3-state Potts model on the hyperkagome lattice, with J₁, J₂′ and J₂″

The infinite hyperkagome lattice has sites (1,−1,−1), (2,0,−1), (−1,1,−1), (1,0,0), (0,1,0), (−1,2,0), (−1,−1,1), (0,0,1), (2,2,1), (0,−1,2), (2,1,2), (1,2,2), repeated with periods (4,0,0), (0,4,0) and (0,0,4), with metric R² = x² + y² + z². Each site has one of 3 colours s, and H = Σ J δ(sᵢ, sⱼ), counting each pair once, with couplings labelled by symmetry class.

class | R² | example | pairs per site
1 | 2 | (1,0,0) to (0,1,0) | 2
2′ | 6 | (1,0,0) to (−1,−1,1) | 1
2″ | 6 | (0,1,0) to (2,2,1) | 1

Bound the ground-state energy per site, E₀, for (J₁, J₂′, J₂″) = (−4, 1, 1) and (−3, 1, 1).

With spatial averages P = ⟨δ(sᵢ, sⱼ)⟩, the energy per site is E = 2J₁P₁ + J₂′P₂′ + J₂″P₂″. An inequality that holds in every state of a small cluster can be averaged over all the cluster's symmetry images. That makes it a linear constraint on these moments in any configuration, periodic or not. Below, a, b, c, … are the values on a cluster's sites, in order, and brackets give the classes of their pairs. Each step adds a constraint that the last optimum violates, and minimizes E again. The steps were picked from a wider search, with the final certificate known.

For (−4, 1, 1), E = −8P₁ + P₂′ + P₂″. Term by term, E ≥ −8 at the moments (P₁, P₂′, P₂″) = (1, 0, 0).
On the triangle a (1,−1,−1), b (1,0,0), c (0,1,0) [ab, bc in class 1; ac in 2′], weights 1, −1, 1 give ⟨Σ N²⟩ = 3 − 4P₁ + 2P₂′ ≥ 1, or L₁ = 1 − 2P₁ + P₂′ ≥ 0. Here N is the total weight of the sites of one colour, and 3 integers with a given sum have the least Σ N² when as equal as possible. It was −1 at the last optimum; now linear programming gives E ≥ −7 at (1, 1, 0).
On the 5-site cluster a (2,0,−1), b (1,0,0), c (0,1,0), d (2,2,1), e (3,2,0) [ab, bc, de in 1; ea in 2′; cd in 2″], one of a = b, b = c, c ≠ d, d = e, e = a must fail. Their failure rates obey 3(1 − P₁) + (P₂″) + (1 − P₂′) ≥ 1, or L₂ = 3 − 3P₁ − P₂′ + P₂″ ≥ 0. It was −1; now E ≥ −6 at (1, 1, 1).
The certificate is E + 6 = 2L₁ + L₂ + (1 − P₁), in which no term is negative. From above, a search of periodic cells suggests colour 1 everywhere. Per cell 24 of 24, 12 of 12 and 12 of 12 pairs are alike, which matches the optimum, so E₀ = −6.
Relative to the ordering energy (a uniformly random configuration’s energy minus this one’s), −2 + 6 = 4, the gap went 50%, 25%, 0, and dropping one constraint reopens it to 50% (L₁) or 25% (L₂). For general couplings the multipliers are J₂′ + J₂″ on L₁, J₂″ on L₂ and −2J₁ − 2J₂′ − 5J₂″ on (1 − P₁). Varying J₂″ alone, the proof holds for 0 ≤ J₂″ ≤ 6/5.

For (−3, 1, 1), E = −6P₁ + P₂′ + P₂″. With L₁ and L₂, E ≥ −21/5 at (4/5, 3/5, 0).
On a (0,−1,−2), b (1,−1,−1), c (−2,0,−1), d (−1,1,−1), e (−1,−2,0), f (1,0,0), g (0,1,0), k (−1,−1,1), l (0,0,1), with [ab] for δ(a, b), add these lines, whose means follow the arrows:
  −([fg] + [fl] + [gl]) − 2([bf] + [dg] + [kl]) − 3([ab] + [cd] + [ek]) → −18P₁
  −([bg] + [dl] + [fk]) → −3P₂′
  3([ac] + [ae] + [ce]) → 9P₂″
Over 3⁹ states the least sum is −15, so L₃ = 5 − 6P₁ − P₂′ + 3P₂″ ≥ 0. It was −2/5; now E ≥ −29/7 at (6/7, 5/7, 2/7).
The certificate is E + 29/7 = (12/7)L₁ + (4/7)L₂ + (1/7)L₃. Take colour 1 at (2,1,−2), (2,0,−1), (3,1,−1), (1,0,0), (0,1,0), (−1,2,0), (3,2,0), (0,5,0), (0,0,1), (−2,2,1), (2,2,1), (−1,3,1), (0,4,1), (1,−2,2), (0,−1,2), (2,1,2), (1,2,2), (0,3,2), (1,−1,3), (2,0,3), (3,1,3), (1,3,3), (1,0,4); otherwise colour 2, with periods (4,0,4), (0,4,4), (4,4,−8) (48-site cell). Per cell 84 of 96, 36 of 48 and 20 of 48 pairs are alike, and the moments are (7/8, 3/4, 5/12), so −29/7 ≤ E₀ ≤ −49/12. The gap, (4/7)·(1/24) + (1/7)·(1/4) = 5/84, comes from L₂ = 1/24 and L₃ = 1/4. The search did not close it.
Relative to the ordering energy, −4/3 + 49/12 = 11/4, the gap went 4.2%, 2.2%, and dropping one constraint widens it to 58% (L₁), 9.1% (L₂) or 4.2% (L₃). The simpler choice of colour 1 everywhere has moments (1, 1, 1), so the certificate's nonzero term is L₃ = 1, and it lies (1/7)·1 = 1/7 above the lower bound.

The searches whose results were kept took 0.06 s, with candidate clusters and inequalities already listed.